Two strictly correlated electrons in a double dot

In the continuous plane, the density ρ is a sum of normalized Gaussians ∝ exp(−a|r − R|²) with centres R on the z axis: weight 1.75 with a = 1 at z = 0 and weight 0.25 with a = 4 at z = 2. At distance d the two electrons repel with 1/d. V is the least mean repulsion of any plan, a joint distribution of their positions with density ρ.

Bounds on V are rounded outwards (lower ones down, upper ones up). Percentages come from the printed numbers.

Let s be the distance from the z axis. Each electron has ⟨z⟩ = 0.25, a variance of 0.891 in z, and ⟨s²⟩ = 0.453. The mean d² is at most 4(0.891 + 0.453), which would need a fixed centre of mass. As 1/d is falling and convex in d², V ≥ 0.431, which misses by 13% of V (in percentages, the best upper bound below stands for V). Independent electrons would repel by 1.12 (uncertified).

Putting them on opposite sides of the axis keeps ρ and maximizes d² = (z − z′)² + (s + s′)², which leaves a transport problem in the half-plane of (z, s). On a mesh, a plan that pairs cells gives an upper bound. A bilinear Kantorovich potential with u(r) + u(r′) ≤ 1/d everywhere gives V ≥ ∫ρu. Both allow for the curvature of 1/d, at most 2/d³, inside the cells, and for the density beyond the mesh.
cells | V ≥ | V ≤ | gap/V | time
18×6 | 0.444 | 0.508 | 13% | 0.2 s
30×10 | 0.4859 | 0.5002 | 2.9% | 0.5 s
48×16 | 0.4940 | 0.4983 | 0.86% | 2 s
72×24 | 0.49591 | 0.49755 | 0.33% | 14 s
108×36 | 0.49656 | 0.49728 | 0.14% | 190 s

Moving the dots, with their shapes fixed (72×24 cells):
centres | V ≥ | V ≤
0, 0.5 | 0.5905 | 0.5930
0, 1 | 0.5569 | 0.5593
0, 3 | 0.4613 | 0.4629

The rest is uncertified, from the finest mesh. For an electron at a given z, the table has the density per unit length, the mean number to its left, its partner's mean position and distance, u on and off the axis, and half the Hartree potential on the axis, which an independent partner would give. Only the potentials' slopes are comparable.
z | per length | number to the left | partner's z | distance | u, s = 0 | u, s = 0.5 | ½v_H
−1 | 0.36 | 0.14 | 0.6 | 1.9 | 0.221 | 0.190 | 1.04
−0.5 | 0.77 | 0.42 | 1.1 | 2.0 | 0.345 | 0.313 | 1.42
0 | 0.99 | 0.88 | 1.0 | 2.1 | 0.439 | 0.390 | 1.61
0.5 | 0.77 | 1.33 | −0.7 | 1.9 | 0.416 | 0.352 | 1.46
1 | 0.37 | 1.61 | −0.6 | 1.9 | 0.276 | 0.239 | 1.14
1.5 | 0.21 | 1.74 | −0.5 | 2.1 | 0.151 | 0.128 | 0.96
2 | 0.30 | 1.87 | −0.2 | 2.3 | 0.050 | 0.033 | 0.92

The plan has a correlation coefficient of −0.48 along the axis and −0.69 across it. Its mean d² is 4.167, against the limit of 5.38, and d has mean 2.031 and spread 0.21. With 1.61 electrons below z = 1, both lie on one side of it with probability 0.61; the least possible is 0.61, and independence gives 0.69.